Choosing operators to bound an ionization energy: two B–O π bonds of the molecule C=C=CB=O

The molecule C₃H₃BO (SMILES C=C=CB=O, with its heavy atoms numbered from the left). Its heavy atoms lie in the xy plane. Bond lengths in Å: B–O 1.19. We keep 4 electrons in 4 atom-centred combinations of RHF/6-31G orbitals, and freeze the other 30. They are 1 = p(B), 2 = p(O), 3 = pz(B), 4 = pz(O).

Let a_p and b_p remove an up and a down electron from orbital p, and E_pq = a_p†a_q + b_p†b_q. Then H = Σ h_pq E_pq + ½ Σ (pq|rs) (E_pq E_rs − δ_qr E_ps) is defined by these rounded integrals, with h_pq = h_qp and (pq|rs) = (qp|rs) = (rs|pq). Any others are set to zero. That can drop small repulsion integrals. With that and the rounding, this H is only a model of the active space. Energies are in millihartree.
h11 = −1293, h22 = −2376, h33 = −1256, h44 = −2370, h12 = −148, h34 = −155
(11|11) = 516, (11|22) = 356, (11|33) = 454, (11|44) = 346, (22|22) = 832, (22|33) = 341, (22|44) = 746, (33|33) = 500, (33|44) = 350, (44|44) = 828
(12|12) = 6, (13|13) = 27, (24|24) = 42, (34|34) = 6
(11|12) = 2, (22|12) = −21, (22|34) = −17, (33|34) = 3, (44|12) = −18, (44|34) = −19
(12|34) = 4, (13|24) = 5

Let E₁ be the lowest energy of this finite-basis H for 4 electrons with total spin 0 (sector 1), and E₂ that for 3 electrons with total spin 1/2 (sector 2), in the same orbitals. To bound E₂ − E₁ we need both energies from both sides. ⟨H⟩ is linear in the moments γ_pq = ⟨E_pq⟩ and Γ(pq|rs) = ⟨E_pq E_rs⟩ − δ_qr γ_ps, the spin-free one- and two-electron reduced density matrices (RDMs). As H is real, we can take the state to be real, with γ_pq = γ_qp and Γ(pq|rs) = Γ(rs|pq) = Γ(qp|sr). Minimizing ⟨H⟩ over all values of the moments that meet a chosen set of necessary conditions is a semidefinite program, and gives a lower bound (the variational 2-RDM method, or bootstrap).

Our operators are the excitations E_pq, the triplet excitations M_pq = √6 b_p†a_q, the singlet pairs S_pq = b_q a_p + b_p a_q, the triplet pairs T_pq = √6 a_q a_p, the hole pairs S† and T†, and c_p = √2 a_p and c†. The square roots only clear fractions. Averaging a state over all directions of its spin leaves γ and Γ unchanged, so we always do so, for trial states too. Then γ and Γ determine the averages of our operators' products. Normal ordering gives
⟨E_pq†E_rs⟩ = δ_pr γ_qs + Γ(qp|rs)
⟨S_pq†S_rs⟩ = Γ(pr|qs) + Γ(ps|qr)
⟨T_pq†T_rs⟩ = Γ(pr|qs) − Γ(ps|qr)
For holes, add 2δ_pq w_rs + 2δ_rs w_pq − δ_ps w_rq − δ_rq w_ps to each Γ(pq|rs), where w = δ − γ.

The N-representability conditions that we impose are:
- Sum rules, two for the number of electrons and one for the total spin: in sector 1, Σ γ_pp = 4, Σ_r Γ(pq|rr) = 3γ_pq and Σ_r Γ(pr|rq) = 0, and in sector 2, Σ γ_pp = 3, Σ_r Γ(pq|rr) = 2γ_pq and Σ Γ(pq|qp) = 0.
- Box bounds: 0 ≤ γ_pp ≤ 2, 0 ≤ Γ(pp|qq) ≤ 4, and any other γ is within ±1 and Γ within ±2.
- ⟨A†A⟩ ≥ 0 for each single operator A above.
- The square O†O has ⟨O†O⟩ ≥ 0 for every real combination O of the operators in a chosen basis, so that their moment matrix ⟨A†B⟩ is positive semidefinite. It has a block for each type of operator, and the constant 1 counts as type E. Complete blocks give the P (S, T), Q (S†, T†) and G (E, M) conditions.

This H is small enough to diagonalize, so we do that first. To make a trial state for each sector, we take the main kets of its exact lowest state, and optimize and round their amplitudes. Each trial state, which we don't normalize, gives an upper bound. In its kets, pq creates the singlet pair a_p†b_q† + a_q†b_p†, pp creates a_p†b_p†, and a lone p creates a_p†.
ψ₁ = 50|22 44⟩ + 41|12 44⟩ + 39|22 34⟩ + 19|12 34⟩ + 16|11 44⟩ + 15|22 33⟩ + 5|11 34⟩ + 5|12 33⟩
Its energy is U₁ ≈ −5578.286, and its correlation energy, counted from the determinant of its most occupied natural orbitals, is 50. The orbitals hold 0.50, 1.50, 0.47 and 1.53 electrons.

ψ₂ = 100|22 4⟩ + 49|12 4⟩ + 38|22 3⟩ + 11|11 4⟩ + 11|12 3⟩ + 3|24 1⟩ + 2|11 3⟩
Its energy is U₂ ≈ −5085.354, and its correlation energy, counted from the determinant of its most occupied natural orbitals, is 12.3. The orbitals hold 0.31, 1.69, 0.10 and 0.90 electrons. We also solve each sector with complete blocks beforehand, and use those bounds and the exact energies to decide when to stop.

Each sector's gap is its U minus its lower bound, a gain is a rise of that bound, and the window on E₂ − E₁ is the sum of the two gaps. We use one basis for both sectors. We start with these operators in the basis:
Complete blocks: M
The bounds are then −5703.5 and −5135.8.

At each step we look for single operators or groups of up to three that would rule out either sector's minimizer, and shortlist them by cheap estimates that use the trial states. We try each candidate by solving both sectors again, and keep the one that narrows the window most per operator. Those that we show or work through are picked afterwards: the winner, the best for each sector alone, and a sample that favours the better ones. We give each with the lowest eigenvalue that its block would have at each sector's minimizer. It can gain only where that is negative. Choices are made before rounding, and ties or very near ties are broken arbitrarily. Gains, losses and computed bounds follow from the rounded gaps, so a very small gain or loss shows as zero. Moments, matrix entries, weights and other diagnostics are each rounded from unrounded values, so they can disagree in the last digits, or show as zero when small. Numbers are computed in floating point unless they are called proved. Proved bounds are rounded outwards, and their differences come from the printed numbers. By the minimizer we mean the optimal moments, taken near their analytic centre if they aren't unique.

The dual solution is a certificate: it writes ⟨H⟩ as the bound plus nonnegative terms, such as weighted squares. A term's slack is its value in ψ, so the slacks add up to the gap and show where the bound, or ψ, falls short. In a tight certificate, an operator's square can therefore have a large weight only if the operator nearly annihilates ψ. A certificate's split into squares isn't unique, so squares that we quote in different places can come from different splits.

Step 1. The gaps are 125.2 and 50.4. We try 20 candidates, and show 10.
Sector 1. Terms with most slack, taking at most one from each block: the square of M41 + 0.96 M23 − 0.92 M14 − 0.68 M32 + … with weight 16 has 27; the square of T24† with weight 51 has 11; the square of T13 with weight 51 has 11.
Sector 2. Terms with most slack: the square of M13 + 0.75 M42 − 0.7 M14 + 0.69 M31 + … with weight 23 has 18; the square of T13 with weight 161 has 3.7.
The minimizer in sector 1 has Γ(11|44) = 1.30 (0.85 in ψ₁) and Γ(44|44) = 0.73 (1.12 in ψ₁). For A = E11, B = E44 and C = E43,
⟨A†A⟩ = γ11 + Γ(11|11) = 0.71
⟨A†B⟩ = Γ(11|44) = 1.30, ⟨B†B⟩ = γ44 + Γ(44|44) = 2.08
⟨A†C⟩ = Γ(11|34) = 0.24, ⟨B†C⟩ = γ34 + Γ(34|44) = 1.46, ⟨C†C⟩ = γ33 + Γ(34|43) = 1.25
So O = A − B + 0.7C has ⟨O†O⟩ = −0.91, against 0.39 in ψ₁.
add | eigenvalue in sector 1 | in sector 2 | gain in sector 1 | in sector 2
E11, E43, E44 | −0.36 | −0.10 | 70.7 | 8.2
E22, E33, E43 | −0.36 | 0.20 | 76.2 | 0.0
S11, S12 | 0.026 | −0.036 | 0.0 | 4.5
S22, S34, S44 | 0.0056 | −0.16 | 0.0 | 7.3
S34, S44 | 0.020 | −0.14 | 0.0 | 6.3
S22†, S44† | −0.055 | −0.44 | 0.4 | 8.2
T13, T14 | −0.063 | −0.022 | 7.7 | 3.1
T13, T23 | −0.063 | −0.022 | 7.7 | 3.1
T12†, T34† | −0.13 | 1.5 | 1.6 | 0.0
T14†, T24† | −0.063 | 0.11 | 7.7 | 0.0
We keep E11, E43 and E44. The operator E44 − 1.9 E43 takes an electron from the antibonding combination of pz(O) and pz(B), φ4 − 1.9φ3 (where φ_p is orbital p), which holds only 0.04 electrons. So its square averages to only 0.30 in ψ₁, against 2.7 for E44 alone. The new certificate in sector 1 has E44 in the square of E44 − 0.99 E11 − 0.95 E43, with weight 97, and its cross terms with E44 supply −184 of the coefficient −310 of γ34 in ⟨H⟩.

Step 2. The gaps are 54.5 and 42.2. We try 14 candidates, and show 6.
Sector 1. Slack in each block or other part of the certificate, leaving out any that rounds to zero: single operators 13, E 20, M 22.
Sector 1. Terms with most slack: the square of E44 − 0.99 E11 − 0.95 E43 with weight 97 has 20; the square of M11 − 0.94 M12 − 0.51 M21 − 0.28 M43 + … with weight 35 has 8; the square of T13 with weight 26 has 6.
Sector 2. Slack by part: box bounds 4.2, single operators 6.2, E 1.5, M 30.3.
The minimizer in sector 1 has Γ(22|33) = 1.18 (0.78 in ψ₁). For A = E21, B = E22 and C = E33,
⟨A†A⟩ = γ11 + Γ(12|21) = 0.89
⟨A†B⟩ = γ12 + Γ(12|22) = 1.42, ⟨B†B⟩ = γ22 + Γ(22|22) = 2.39
⟨A†C⟩ = Γ(12|33) = 0.30, ⟨B†C⟩ = Γ(22|33) = 1.18, ⟨C†C⟩ = γ33 + Γ(33|33) = 0.74
So O = A − B + 0.9C has ⟨O†O⟩ = −0.54, against 0.16 in ψ₁.
add | eigenvalue 1 | eigenvalue 2 | gain 1 | gain 2
1 | −0.030 | −0.0016 | 7.5 | 0.2
E21, E22, E33 | −0.44 | −0.15 | 35.3 | 13.0
E33 | −0.17 | −0.014 | 20.0 | 1.7
S22†, S34†, S44† | −0.20 | −0.63 | 3.5 | 12.2
S22†, S44† | −0.17 | −0.51 | 2.8 | 10.0
T23†, T24† | −0.16 | 0.34 | 11.6 | 0.0
We keep E33, which counts the electrons in pz(B).

Step 3. The gaps are 34.5 and 40.5. We try 12 candidates, and show 7.
Sector 1. Slack by part: single operators 0.5, E 16.2, M 17.8.
Sector 1. Terms with most slack: the square of E11 − 0.95 E44 + 0.95 E43 + 0.3 E33 with weight 109 has 16; the square of M12 − 0.79 M11 + 0.5 M22 + 0.44 M21 + … with weight 30 has 8.
The minimizer in sector 1 has Γ(11|44) = 0.98 (0.85 in ψ₁), Γ(12|44) = 1.38 (1.30 in ψ₁; coefficient −36 in ⟨H⟩, counting every term with this moment), γ11 = 0.54, γ44 = 1.49, Γ(11|11) = 0.05, Γ(11|12) = 0.15, Γ(12|21) = 0.48 and Γ(44|44) = 1.05. For O = E11 + 0.9 E21 − 0.8 E44,
⟨O†O⟩ = [γ11 + Γ(11|11)] + 0.81[γ11 + Γ(12|21)] + 0.64[γ44 + Γ(44|44)] + 1.8Γ(11|12) − 1.6Γ(11|44) − 1.44Γ(12|44) = 0.59 + 0.83 + 1.63 + 0.27 − 1.57 − 1.99 = −0.24, against 0.072 in ψ₁.
add | eigenvalue 1 | eigenvalue 2 | gain 1 | gain 2
E21 | −0.11 | −0.0010 | 11.0 | 0.0
E21, E22 | −0.18 | −0.15 | 15.3 | 11.3
E21, E22, E34 | −0.20 | −0.15 | 25.7 | 13.2
E22 | −0.0045 | −0.0030 | 0.1 | 0.2
E34 | −0.044 | −0.0080 | 9.8 | 1.1
S22†, S34†, S44† | −0.063 | −0.62 | 1.0 | 12.2
T13†, T24† | −0.080 | 0.58 | 2.0 | 0.0
We keep E21 and E22. The operator E22 − 1.8 E21 takes an electron from the antibonding combination of p(O) and p(B), φ2 − 1.8φ1, which holds only 0.04 electrons. So its square averages to only 0.31 in ψ₁, against 2.6 for E22 alone. The new certificate in sector 1 has E22 in the square of E21 − 0.85 E22 + 0.84 E33 + 0.72 E11 + …, with weight 59, and its cross terms with E22 supply −100 of the coefficient −296 of γ12 in ⟨H⟩.

Step 4. The gaps are 19.17 and 29.22. We try 10 candidates, and show 5.
Sector 1. Slack by part: E 10.2, M 9.0.
The minimizer in sector 1 has Γ(11|44) = 0.93 (0.85 in ψ₁). For A = E11, B = E21, C = E44 and D = E12,
⟨A†A⟩ = γ11 + Γ(11|11) = 0.581
⟨A†B⟩ = Γ(11|12) = 0.167, ⟨B†B⟩ = γ11 + Γ(12|21) = 0.98
⟨A†C⟩ = Γ(11|44) = 0.930, ⟨B†C⟩ = Γ(12|44) = 1.257, ⟨C†C⟩ = γ44 + Γ(44|44) = 2.55
⟨A†D⟩ = γ12 + Γ(11|12) = 0.977, ⟨B†D⟩ = Γ(12|12) = 0.23, ⟨C†D⟩ = Γ(12|44) = 1.26, ⟨D†D⟩ = γ22 + Γ(12|21) = 1.94
So O = A + 0.5B − 0.5C − 0.2D has ⟨O†O⟩ = −0.035, against 0.018 in ψ₁.
add | eigenvalue 1 | eigenvalue 2 | gain 1 | gain 2
E12 | −0.048 | −0.018 | 10.59 | 2.32
E34 | −0.046 | −0.015 | 10.41 | 1.88
S12†, S22†, S44† | −0.080 | −0.63 | 2.56 | 11.32
S22†, S34†, S44† | −0.077 | −0.65 | 2.46 | 12.71
S22†, S44† | −0.015 | −0.49 | 0.05 | 9.51
We keep E12, which moves an electron from p(O) to p(B). The operator E12 − 1.8 E11 takes an electron from the antibonding combination of p(O) and p(B), φ2 − 1.8φ1, which holds only 0.04 electrons. So its square averages to only 0.26 in ψ₁, against 1.9 for E12 alone. The new certificate in sector 1 has E12 in the square of E11 + 0.72 E21 − 0.68 E22 − 0.35 E12 + …, with weight 118, and its cross terms with E12 supply −83 of the coefficient −296 of γ12 in ⟨H⟩.

Step 5. The gaps are 8.58 and 26.90. We try 9 candidates, and show 8.
Sector 1. Terms with most slack: the square of E11 + 0.93 E43 + 0.83 E33 − 0.67 E22 + … with weight 90 has 3.4; the square of M42 + 0.73 M13 + 0.6 M32 − 0.57 M14 + … with weight 7.6 has 1.7.
The minimizer in sector 1 has Γ(14|23) = 0.089 (0.00 in ψ₁; coefficient 0 in ⟨H⟩), Γ(13|32) = −0.21 (−0.17 in ψ₁; coefficient 0 in ⟨H⟩), γ11 = 0.50, γ33 = 0.491, Γ(13|14) = 0.00, Γ(13|31) = −0.08, Γ(14|41) = −0.42 and Γ(23|32) = −0.410. For O = E23 − 0.6 E41 + 0.4 E13,
⟨O†O⟩ = [γ33 + Γ(23|32)] + 0.36[γ11 + Γ(14|41)] + 0.16[γ33 + Γ(13|31)] − 1.2Γ(14|23) + 0.8Γ(13|32) − 0.48Γ(13|14) = 0.081 + 0.029 + 0.066 − 0.107 − 0.168 + 0.000 = −0.099, against 0.031 in ψ₁.
add | eigenvalue 1 | eigenvalue 2 | gain 1 | gain 2
E13, E23, E41 | −0.067 | 0 | 1.71 | 0.00
E23, E41, E42 | −0.067 | −0.051 | 1.71 | 0.80
E34 | −0.012 | −0.017 | 2.92 | 2.21
S12†, S22†, S44† | −0.054 | −0.65 | 1.31 | 12.51
S22†, S34†, S44† | −0.058 | −0.67 | 1.49 | 12.96
S22†, S44† | −0.0056 | −0.53 | 0.00 | 10.59
T12, T34 | −0.12 | −0.019 | 2.12 | 0.28
T12†, T34† | −0.12 | 1.4 | 2.12 | 0.00
We keep S22† and S44†.

Step 6. The gaps are 8.58 and 16.31. We try 13 candidates, and show 7.
The minimizer in sector 1 has Γ(14|23) = 0.09 (0.00 in ψ₁; coefficient 0 in ⟨H⟩), Γ(13|24) = −0.033 (0.000 in ψ₁; coefficient 10 in ⟨H⟩), Γ(11|22) = 0.45, Γ(12|21) = 0.45, Γ(33|44) = 0.44 and Γ(34|43) = 0.44. For O = T12 + T34,
⟨O†O⟩ = [Γ(11|22) − Γ(12|21)] + [Γ(33|44) − Γ(34|43)] + 2[Γ(13|24) − Γ(14|23)] = 0.00 + 0.00 − 0.25 = −0.25, against 0 in ψ₁.
add | eigenvalue 1 | eigenvalue 2 | gain 1 | gain 2
E13, E23, E41 | −0.065 | 0 | 1.71 | 0.00
E34 | −0.012 | −0.030 | 2.99 | 2.79
S11†, S12†, S34† | −0.084 | −0.32 | 1.94 | 4.49
S12†, S33†, S34† | −0.083 | −0.30 | 1.83 | 4.50
T12, T34 | −0.12 | −0.10 | 2.12 | 0.12
T13, T14 | −0.028 | −0.048 | 0.43 | 3.12
T12†, T34† | −0.12 | 1.4 | 2.12 | 0.00
We keep E34, which moves an electron from pz(O) to pz(B). The operator E34 − 1.9 E33 takes an electron from the antibonding combination of pz(O) and pz(B), φ4 − 1.9φ3, which holds only 0.04 electrons. So its square averages to only 0.24 in ψ₁, against 1.9 for E34 alone. The new certificate in sector 1 has E34 in the square of E33 + 0.98 E43 + 0.75 E11 − 0.27 E34 + …, with weight 105, and its cross terms with E34 supply −57 of the coefficient −310 of γ34 in ⟨H⟩.

Step 7. The gaps are 5.59 and 13.52. We try 10 candidates, and show 8.
Sector 1. Slack by part: E 1.2, M 3.6, S† 0.8.
Sector 1. Terms with most slack: the square of M13 + 0.99 M42 − 0.67 M14 + 0.67 M32 + … with weight 5.4 has 1.5; the square of E33 + E11 + 0.73 E43 + 0.7 E21 + … with weight 103 has 1.2; the square of S44† + 0.94 S22† with weight 4.1 has 0.8.
Sector 1. The off-diagonal moments that lower the minimizer's energy most, relative to ψ₁, are Γ(24|24) = −0.06 (0.00 in ψ₁; coefficient 42 in ⟨H⟩), Γ(13|13) = −0.06 (0.00 in ψ₁; coefficient 27 in ⟨H⟩) and γ34 = 0.8010 (0.7984 in ψ₁; coefficient −310 in ⟨H⟩).
Sector 2. Terms with most slack: the square of S22† + 0.84 S44† with weight 13 has 4.2; the square of E33 + 0.88 E43 + 0.87 E11 − 0.44 E44 + … with weight 135 has 3.4; the square of M43 − 0.36 M44 + 0.25 M33 − 0.19 M21 + … with weight 69 has 2.3.
The minimizer in sector 1 has Γ(24|24) = −0.06 (0.00 in ψ₁; coefficient 42 in ⟨H⟩) and Γ(44|44) = 1.092 (1.120 in ψ₁). For A = S44†, B = S22† and C = S34†,
⟨A†A⟩ = 4 − 4γ44 + 2Γ(44|44) = 0.104
⟨A†B⟩ = 2Γ(24|24) = −0.110, ⟨B†B⟩ = 4 − 4γ22 + 2Γ(22|22) = 0.12
⟨A†C⟩ = −2γ34 + 2Γ(34|44) = −0.28, ⟨B†C⟩ = 2Γ(23|24) = 0.02, ⟨C†C⟩ = 2 − γ33 − γ44 + Γ(33|44) + Γ(34|43) = 0.86
So O = A + 0.6B + 0.3C has ⟨O†O⟩ = −0.068, against 0.045 in ψ₁.
add | eigenvalue 1 | eigenvalue 2 | gain 1 | gain 2
S11† | −0.025 | −0.00043 | 0.49 | 0.00
S11†, S12†, S34† | −0.080 | −0.28 | 1.85 | 3.73
S12† | −0.051 | −0.10 | 1.36 | 1.39
S33† | −0.025 | −0.0030 | 0.50 | 0.05
S34† | −0.049 | −0.17 | 1.34 | 2.59
T12, T34 | −0.13 | −0.16 | 1.99 | 0.28
T13, T14 | −0.0064 | −0.029 | 0.02 | 1.11
T13, T23 | −0.0069 | −0.027 | 0.02 | 0.82
We keep S34†, which puts a singlet pair into pz(B) and pz(O). To see why S44† and S34† go together, note that S44†|22 3⟩ = −2 S34†|22 4⟩. These kets have amplitudes 38 and 100 in ψ₂, so they cancel in S44† + 0.76 S34†. Its square averages to 0.086 in ψ₂, against 0.41 for S44† alone. The new certificate in sector 2 has S34† in the square of S44† + 0.88 S22† + 0.43 S34†, with weight 11.

Step 8. The gaps are 4.25 and 10.93. We try 11 candidates, and show 5.
Sector 2. Slack by part: box bounds 0.3, single operators 1.1, E 3.9, M 4.4, S† 1.2.
The minimizer in sector 2 has γ44 = 1.21 (0.90 in ψ₂) and Γ(22|22) = 0.89 (1.40 in ψ₂). For A = S22†, B = S44†, C = S12† and D = S34†,
⟨A†A⟩ = 4 − 4γ22 + 2Γ(22|22) = 0.36
⟨A†B⟩ = 2Γ(24|24) = −0.306, ⟨B†B⟩ = 4 − 4γ44 + 2Γ(44|44) = 0.42
⟨A†C⟩ = −2γ12 + 2Γ(12|22) = −0.26, ⟨B†C⟩ = 2Γ(14|24) = −0.13, ⟨C†C⟩ = 2 − γ11 − γ22 + Γ(11|22) + Γ(12|21) = 0.80
⟨A†D⟩ = 2Γ(23|24) = −0.02, ⟨B†D⟩ = −2γ34 + 2Γ(34|44) = −0.35, ⟨C†D⟩ = Γ(13|24) + Γ(14|23) = −0.01, ⟨D†D⟩ = 2 − γ33 − γ44 + Γ(33|44) + Γ(34|43) = 0.86
So O = A + B + 0.4C + 0.4D has ⟨O†O⟩ = −0.18, against 0.11 in ψ₂.
add | eigenvalue 1 | eigenvalue 2 | gain 1 | gain 2
E23, E24 | −0.015 | −0.040 | 0.20 | 0.59
S11†, S12†, S33† | −0.030 | −0.14 | 0.61 | 1.56
S12† | −0.018 | −0.079 | 0.38 | 0.91
S33† | −0.010 | −0.037 | 0.38 | 0.61
T13, T23 | −0.0053 | −0.029 | 0.02 | 1.03
We keep S12†, which puts a singlet pair into p(B) and p(O). Note that S22†|11 4⟩ = −S12†|12 4⟩. These kets have amplitudes 11 and 49 in ψ₂, so they cancel in S22† + 0.22 S12†. Its square averages to 0.00012 in ψ₂, against 0.031 for S22† alone. The new certificate in sector 2 has S12† in the square of S22† + 0.96 S44† + 0.41 S34† + 0.28 S12†, with weight 8.8, and its cross terms with S12† supply 2.1 of the coefficient 10 of Γ(13|24) in ⟨H⟩.

Step 9. The gaps are 3.87 and 10.02. We try 10 candidates, and show 6.
The minimizer in sector 2 has Γ(11|33) = 0 (0.015 in ψ₂), Γ(13|41) = −0.046 (−0.030 in ψ₂; coefficient 0 in ⟨H⟩), Γ(13|31) = 0 (−0.008 in ψ₂; coefficient 27 in ⟨H⟩), Γ(11|34) = 0.070, Γ(11|44) = 0.30 and Γ(14|41) = −0.13. For O = T13 − 0.3 T14,
⟨O†O⟩ = [Γ(11|33) − Γ(13|31)] + 0.09[Γ(11|44) − Γ(14|41)] − 0.6[Γ(11|34) − Γ(13|41)] = 0.000 + 0.039 − 0.070 = −0.031, against 0.0018 in ψ₂.
add | eigenvalue 1 | eigenvalue 2 | gain 1 | gain 2
E23, E41, E42 | −0.023 | −0.041 | 0.31 | 0.54
S14†, S24† | 0 | −0.079 | 0.00 | 0.10
S33† | −0.0047 | −0.031 | 0.12 | 0.45
T12, T34 | −0.056 | −0.0018 | 0.42 | 0.00
T13, T14 | −0.0052 | −0.029 | 0.03 | 1.23
T13, T14, T24 | −0.016 | −0.037 | 0.13 | 1.32
We keep T13 and T14. The operator T14 − 3 T13 takes an electron from the combination of orbitals φ4 − 3φ3, which holds only 0.004 electrons. So its square averages to only 0.036 in ψ₂, against 0.41 for T14 alone. The new certificate in sector 2 has T14 in the square of T13 − 0.19 T14, with weight 64.

Step 10. The gaps are 3.84 and 8.79. We try 12 candidates, and show 9.
The minimizer in sector 2 has γ44 = 1.10 (0.90 in ψ₂) and Γ(22|44) = 1.39 (1.50 in ψ₂). For A = S24† and B = S14†,
⟨A†A⟩ = 2 − γ22 − γ44 + Γ(22|44) + Γ(24|42) = 0
⟨A†B⟩ = −γ12 + Γ(12|44) + Γ(14|42) = −0.28, ⟨B†B⟩ = 2 − γ11 − γ44 + Γ(11|44) + Γ(14|41) = 0.82
So O = A + 0.3B has ⟨O†O⟩ = −0.094, against 0.012 in ψ₂.
add | eigenvalue 1 | eigenvalue 2 | gain 1 | gain 2
S11, S12 | 0.010 | −0.024 | 0.00 | 0.51
S11, S12, S33 | −0.029 | −0.063 | 0.46 | 0.82
S13, S14 | 0.0070 | −0.011 | 0.00 | 0.67
S14†, S24† | 0 | −0.084 | 0.00 | 0.12
S33† | −0.0044 | −0.026 | 0.11 | 0.38
T12, T34 | −0.057 | −0.031 | 0.43 | 0.00
T23 | −0.0035 | −0.00042 | 0.02 | 0.00
T24 | −0.011 | −0.0021 | 0.10 | 0.09
T12†, T34† | −0.057 | 0.79 | 0.43 | 0.00
We keep S33†, which puts a singlet pair into pz(B).

Step 11. The gaps are 3.73 and 8.41. We try 10 candidates, and show 7.
Sector 1. Terms with most slack: the square of E33 + 0.94 E11 + 0.74 E43 + 0.73 E21 + … with weight 105 has 1.2; the square of M21 + 0.61 M43 − 0.27 M22 + 0.23 M11 + … with weight 44 has 0.7.
Sector 1. Off the diagonal, the energy is lowered most by Γ(13|13) = −0.04 (0.00 in ψ₁; coefficient 27 in ⟨H⟩), Γ(13|31) = −0.11 (−0.08 in ψ₁; coefficient 27 in ⟨H⟩) and γ34 = 0.8011 (0.7984 in ψ₁; coefficient −310 in ⟨H⟩).
Sector 2. Terms with most slack: the square of E43 + 0.73 E11 + 0.69 E33 − 0.49 E44 + … with weight 138 has 1.9; the square of M43 − 0.46 M21 − 0.37 M44 + 0.22 M22 + … with weight 64 has 1.7.
The minimizer in sector 1 has Γ(14|23) = 0.05 (0.00 in ψ₁; coefficient 0 in ⟨H⟩) and γ33 = 0.477 (0.465 in ψ₁). For A = T12† and B = T34†,
⟨A†A⟩ = 6 − 3γ11 − 3γ22 + Γ(11|22) − Γ(12|21) = 0.00
⟨A†B⟩ = Γ(13|24) − Γ(14|23) = −0.049, ⟨B†B⟩ = 6 − 3γ33 − 3γ44 + Γ(33|44) − Γ(34|43) = 0
So O = A + B has ⟨O†O⟩ = −0.10, against 0 in ψ₁.
add | eigenvalue 1 | eigenvalue 2 | gain 1 | gain 2
S11, S12 | 0.010 | −0.023 | 0.00 | 0.49
S11, S12, S33 | −0.027 | −0.060 | 0.42 | 0.91
S11, S22 | 0.028 | −0.018 | 0.00 | 0.43
S11, S33, S34 | −0.027 | −0.052 | 0.44 | 0.53
T12, T34 | −0.049 | −0.0046 | 0.35 | 0.00
T24 | −0.011 | −0.0022 | 0.09 | 0.09
T12†, T34† | −0.049 | 0.84 | 0.35 | 0.00
We keep S11, S12 and S33. Note that S11|11 4⟩ = S12|12 4⟩. These kets have amplitudes 11 and 49 in ψ₂, so they cancel in S11 − 0.22 S12. Its square averages to 0.00012 in ψ₂, against 0.031 for S11 alone. The new certificate in sector 2 has S12 in the square of S11 + 0.44 S33 − 0.21 S12, with weight 27.

Step 12. The gaps are 3.31 and 7.50. We try 13 candidates, and show 6.
The minimizer in sector 2 has γ44 = 1.13 (0.90 in ψ₂) and Γ(22|44) = 1.41 (1.50 in ψ₂). For A = S24† and B = S14†,
⟨A†A⟩ = 2 − γ22 − γ44 + Γ(22|44) + Γ(24|42) = 0
⟨A†B⟩ = −γ12 + Γ(12|44) + Γ(14|42) = −0.27, ⟨B†B⟩ = 2 − γ11 − γ44 + Γ(11|44) + Γ(14|41) = 0.81
So O = A + 0.3B has ⟨O†O⟩ = −0.089, against 0.012 in ψ₂.
add | eigenvalue 1 | eigenvalue 2 | gain 1 | gain 2
S22 | −0.0059 | −0.034 | 0.13 | 0.14
S34 | −0.013 | −0.010 | 0.12 | 0.25
S44 | −0.0054 | −0.0082 | 0.07 | 0.16
S11† | −0.0048 | −0.013 | 0.03 | 0.17
S14†, S24† | 0 | −0.080 | 0.00 | 0.16
T23 | −0.0047 | −0.020 | 0.03 | 0.58
We keep T23, which takes a triplet pair from p(O) and pz(B). Note that T23|22 3⟩ = T14|12 4⟩. These kets have amplitudes 38 and 49 in ψ₂, so they cancel in T23 − 0.78 T14. Its square averages to 0.0019 in ψ₂, against 0.29 for T23 alone. The new certificate in sector 2 has T23 in the square of T13 − 0.47 T23 + 0.27 T14, with weight 55.

Step 13. The gaps are 3.28 and 6.92. We try 12 candidates, and show 7.
The minimizer in sector 1 has Γ(13|32) = −0.21 (−0.17 in ψ₁; coefficient 0 in ⟨H⟩). For A = T13, B = T23 and C = T24,
⟨A†A⟩ = Γ(11|33) − Γ(13|31) = 0.263
⟨A†B⟩ = Γ(12|33) − Γ(13|32) = 0.552, ⟨B†B⟩ = Γ(22|33) − Γ(23|32) = 1.166
⟨A†C⟩ = Γ(12|34) − Γ(14|32) = 0.776, ⟨B†C⟩ = Γ(22|34) − Γ(23|42) = 1.836, ⟨C†C⟩ = Γ(22|44) − Γ(24|42) = 3.32
So O = A − 0.8B + 0.2C has ⟨O†O⟩ = −0.018, against 0.0052 in ψ₁.
add | eigenvalue 1 | eigenvalue 2 | gain 1 | gain 2
E13, E14, E23 | −0.014 | −0.00058 | 0.31 | 0.01
S22 | −0.0050 | −0.038 | 0.12 | 0.22
S34 | −0.011 | −0.0042 | 0.11 | 0.13
S34, S44 | −0.014 | −0.044 | 0.13 | 0.75
S44 | −0.0045 | −0.0094 | 0.06 | 0.15
S11† | −0.0044 | −0.012 | 0.03 | 0.14
T24 | −0.017 | −0.0018 | 0.14 | 0.10
We keep S34 and S44. Since S34 takes an electron from the nearly empty pz(B), it nearly annihilates ψ₂, and its square averages to about 0 there. The new certificate in sector 2 has S34 in the square of S33 − 0.71 S34 + 0.25 S44 + 0.12 S11 + …, with weight 63.

Step 14. The gaps are 3.15 and 6.17. We try 11 candidates, and show 10.
The minimizer in sector 1 has Γ(13|41) = −0.22 (−0.17 in ψ₁; coefficient 0 in ⟨H⟩). For A = T13, B = T14 and C = T24,
⟨A†A⟩ = Γ(11|33) − Γ(13|31) = 0.263
⟨A†B⟩ = Γ(11|34) − Γ(13|41) = 0.574, ⟨B†B⟩ = Γ(11|44) − Γ(14|41) = 1.253
⟨A†C⟩ = Γ(12|34) − Γ(14|32) = 0.779, ⟨B†C⟩ = Γ(12|44) − Γ(14|42) = 1.899, ⟨C†C⟩ = Γ(22|44) − Γ(24|42) = 3.32
So O = A − 0.7B + 0.17C has ⟨O†O⟩ = −0.018, against 0.0027 in ψ₁.
add | eigenvalue 1 | eigenvalue 2 | gain 1 | gain 2
E14, E23, E24 | −0.014 | −0.0090 | 0.32 | 0.14
E23, E24 | −0.010 | −0.0018 | 0.15 | 0.01
E24, E31, E41 | −0.013 | 0 | 0.18 | 0.00
E31, E41 | −0.010 | 0 | 0.15 | 0.00
S22 | −0.00053 | −0.013 | 0.00 | 0.13
S11† | −0.00063 | −0.0054 | 0.00 | 0.07
S14†, S23†, S24† | −0.00060 | −0.089 | 0.00 | 0.08
S14†, S24† | 0 | −0.068 | 0.00 | 0.05
T24 | −0.016 | −0.0025 | 0.12 | 0.19
T12†, T34† | −0.012 | 0.86 | 0.00 | 0.00
We keep T24, which takes a triplet pair from p(O) and pz(O). Note that T23|22 3⟩ = T24|22 4⟩. These kets have amplitudes 38 and 100 in ψ₂, so they cancel in T23 − 0.38 T24. Its square averages to 0.011 in ψ₂, against 0.29 for T23 alone. The new certificate in sector 2 has T24 in the square of T13 − 0.34 T23 + 0.07 T24 − 0.05 T14, with weight 105, and its cross terms with T24 supply −5.2 of the coefficient −34 of Γ(22|34) in ⟨H⟩.

Step 15. The gaps are 3.03 and 5.98. We try 10 candidates, and show 8.
The minimizer in sector 2 has γ44 = 1.13 (0.90 in ψ₂). For A = S24† and B = S14†,
⟨A†A⟩ = 2 − γ22 − γ44 + Γ(22|44) + Γ(24|42) = 0.00
⟨A†B⟩ = −γ12 + Γ(12|44) + Γ(14|42) = −0.25, ⟨B†B⟩ = 2 − γ11 − γ44 + Γ(11|44) + Γ(14|41) = 0.81
So O = A + 0.3B has ⟨O†O⟩ = −0.077, against 0.012 in ψ₂.
add | eigenvalue 1 | eigenvalue 2 | gain 1 | gain 2
E14, E23, E24 | −0.0064 | −0.011 | 0.32 | 0.34
E23, E24, E42 | −0.0049 | −0.0090 | 0.07 | 0.16
E24, E31, E41 | −0.0049 | 0 | 0.07 | 0.00
E31, E32, E41 | −0.0064 | 0 | 0.32 | 0.00
S22 | −0.00051 | −0.015 | 0.00 | 0.18
S14†, S23†, S24† | 0 | −0.087 | 0.00 | 0.07
S14†, S24† | 0 | −0.068 | 0.00 | 0.04
T12, T34 | −0.0028 | −0.0023 | 0.00 | 0.00
We keep E14, E23 and E24.

With 25 operators added, the gaps are 2.708 and 5.64. We stop here to keep the program small. Complete blocks would leave 1.823 and 2.075.

The sum-of-squares certificate for the conditions that we chose, rounded to rational numbers and verified in exact arithmetic, proves E₁ ≥ −5580.994. These are some of its main squares:
weight | operator | slack
146 | E33 + 0.75 E43 − 0.57 E22 + 0.49 E11 + … | 0.96
73 | E21 + 0.9 E11 − 0.38 E22 − 0.34 E43 + … | 0.18
47 | M11 + 0.97 M22 − 0.64 M43 + 0.39 M44 + … | 0.09
35 | T23 − 0.6 T14 − 0.45 T13 − 0.1 T24 | 0.31

The sum-of-squares certificate for the conditions that we chose, rounded to rational numbers and verified in exact arithmetic, proves E₂ ≥ −5091.00. These are some of its main squares:
weight | operator | slack
149 | E21 + 0.59 E11 + 0.49 E33 − 0.47 E22 + … | 0.1
61 | T23 − 0.61 T14 − 0.15 T24 | 0.4
57 | M21 − 0.32 M22 + 0.3 M43 + 0.22 M11 + … | 1.2
37 | M43 − 0.38 M33 − 0.34 M44 + 0.17 M11 + … | 0.6

With the trial states, we have proved −5581.00 ≤ E₁ ≤ −5578.28 and −5091.00 ≤ E₂ ≤ −5085.35, and so 487.28 ≤ E₂ − E₁ ≤ 495.65. In particular, sector 1 is the lower. This holds for this rounded H, and is not a bound for the real molecule. Our earlier diagonalization gave E₂ − E₁ ≈ 493.55.